Certifying the spin gap of a seven-site piece of the triangular lattice in the extended Hubbard model

The sites, with one orbital each, lie on a triangular grid:

 1   2       3
   4   5   6
             7

The eight nearest-neighbour bonds are 1–2, 4–5–6–7, 1–4, 2–4, 2–5 and 3–6. The Hamiltonian is H = −t Σ hᵢⱼ + U Σ nᵢ↑nᵢ↓ + V Σ (nᵢ − 1)(nⱼ − 1), where hᵢⱼ = Σσ (c†ᵢσ cⱼσ + h.c.) hops along a bond. Here t = 1, U = 3 and V = 1.5 on the bonds, so energies are in units of t.

For seven electrons in this finite lattice model, E(S) is the lowest energy with total spin S. Which spin lies lowest, and by how much?

Bounds are rounded outwards (lower ones down, upper ones up, after a tiny safety margin that can shift even round values). Gaps and percentages come from the rounded numbers.

The one-electron levels are −2.675, −1.539, 0 (twice), 1, 1.214 and 2, so seven free electrons leave an open shell, with three in the two orbitals at 0. That level is spanned by |1⟩ + |3⟩ − |5⟩ and |3⟩ − |7⟩. The odd ring on sites 2, 4 and 5 puts the graph outside Lieb's theorem.

S | multiplets | free electrons | E(S) ≤ (numerical eigenvector)
1/2 | 784 | −8.43 | −5.983
3/2 | 392 | −7.43 | −5.390
5/2 | 48 | −4.68 | −3.236
7/2 | 1 | 0.00 | 0.001

The trial states suggest Δ = E(3/2) − E(1/2) ≈ 0.593, but a positive lower bound on Δ needs a lower bound on E(3/2) above −5.983. We minimize ⟨H⟩ over moments for which ⟨A†B⟩ is a positive semidefinite matrix, and verify the dual solution in interval arithmetic. The sector enters as ⟨A†Z⟩ = 0 for Z = Σnᵢ − 7 and the total Sᶻ − S and S⁺, which annihilate a multiplet's top state. Moments are averaged over the four permutations of the sites that preserve H. Rung 0 draws A and B from 1, cᵢσ, nᵢ, nᵢ↑nᵢ↓, cᵢ↑cᵢ↓ and the spins Sᵢ, and each later rung adds a family, all together with adjoints, spin-rotated images and i ↔ j.

rung | added | moments | seconds | E(1/2) ≥ | E(3/2) ≥ | Δ ≥ | Δ ≤
0 | – | 165 and 165 | 0.1 | −8.167 | −7.377 | −1.394 | 2.777
1 | nᵢ↓cᵢ↑ on the 7 sites | 233 and 233 | 0.1 | −7.713 | −6.960 | −0.977 | 2.323
2 | c†c and cc on all 21 pairs (the D, Q and G conditions) | 869 and 869 | 2.0 | −6.060 | −5.410 | 0.573 | 0.670
3 | Sᶻᵢcⱼ↑ + S⁻ᵢcⱼ↓ on the 8 bonds | 1013 and 1013 | 3.3 | −6.058 | −5.410 | 0.573 | 0.668
4 | nᵢcⱼ↑ on the 8 bonds | 1249 and 1249 | 4.6 | −6.037 | −5.409 | 0.574 | 0.647
5 | c†ⱼ↓cᵢ↑cᵢ↓ on the 8 bonds | 1554 and 1554 | 5.5 | −6.027 | −5.408 | 0.575 | 0.637
6 | Sᶻᵢcₖ↑ + S⁻ᵢcₖ↓ on the 6 pairs i, k two bonds apart | 1892 and 1892 | 10 | −6.016 | −5.406 | 0.577 | 0.626

Rung 2 is the first to prove Δ > 0, and the last bracket is 8.3% as wide as the expected gap. For the other spins, rung 0 without the condition on S⁺ gives E(S) ≥ −4.536 for all S ≥ 5/2. So the ground state is a doublet, and these bounds put every other spin at least 0.577 higher. Here the sectors are small enough for verified Cholesky factorizations of H − E. With the numerical eigenvectors they give −5.9837 ≤ E(1/2) ≤ −5.9836 and −5.3902 ≤ E(3/2) ≤ −5.3901, so 0.5934 ≤ Δ ≤ 0.5936. The differences of each rung's two lower bounds, 0.753, 0.650, 0.648, 0.628, 0.619 and 0.610 from rung 1 on, are only estimates. At rung 6, a rotation-invariant mixture with only ⟨S²⟩ ≥ 15/4 has 857 moments and gives E(3/2) ≥ −5.506, a loss of 0.100. Keeping Sᶻ = 3/2 but dropping the condition on S⁺ gives −5.406, with no loss at these digits.

Some uncertified moments at rung 6, beside the symmetry-averaged trial states', are:

moment | S = 1/2, optimum | S = 1/2, trial | S = 3/2, optimum | S = 3/2, trial
⟨Sᶻ₁⟩ | −0.034 | −0.031 | 0.203 | 0.203
⟨Sᶻ₂⟩ | 0.001 | −0.001 | 0.243 | 0.243
⟨Sᶻ₃⟩ | 0.288 | 0.289 | 0.341 | 0.341
⟨Sᶻ₅⟩ | 0.022 | 0.020 | 0.220 | 0.222
⟨Sᶻ₆⟩ | −0.067 | −0.066 | −0.090 | −0.092
⟨h₁₂⟩ | 0.937 | 0.942 | 1.010 | 1.017
⟨h₂₄⟩ | 1.239 | 1.251 | 0.218 | 0.213
⟨h₂₅⟩ | 0.842 | 0.850 | 0.821 | 0.824
⟨h₃₆⟩ | 1.198 | 1.210 | 1.143 | 1.151
⟨h₅₆⟩ | 0.722 | 0.702 | 0.874 | 0.868
electrons per orbital at −1.539 | 1.935 | 1.936 | 1.926 | 1.929
electrons per orbital at 0.000 | 1.415 | 1.426 | 0.999 | 0.999
electrons per orbital at 1.000 | 0.029 | 0.014 | 0.995 | 1.000
electrons per orbital at 1.214 | 0.144 | 0.140 | 0.074 | 0.066
electrons per orbital at 2.000 | 0.080 | 0.074 | 0.044 | 0.041

For other values of V the first rungs give these lower bounds on Δ.

V | E(1/2) ≤ | E(3/2) ≤ | difference | rung 1 | rung 2 | rung 3 | rung 4 | rung 5 | rung 6
0 | −4.350 | −4.143 | 0.207 | −0.182 | 0.160 | 0.170 | 0.178 | 0.185 | 0.189
0.375 | −4.673 | −4.409 | 0.264 | −0.292 | 0.226 | 0.231 | 0.239 | 0.244 | 0.248
0.75 | −5.043 | −4.703 | 0.340 | −0.459 | 0.309 | 0.310 | 0.317 | 0.321 | 0.324
3 | −9.453 | −7.324 | 2.129 | −1.815 | 2.038 | 2.038 | 2.046 | 2.051 | 2.055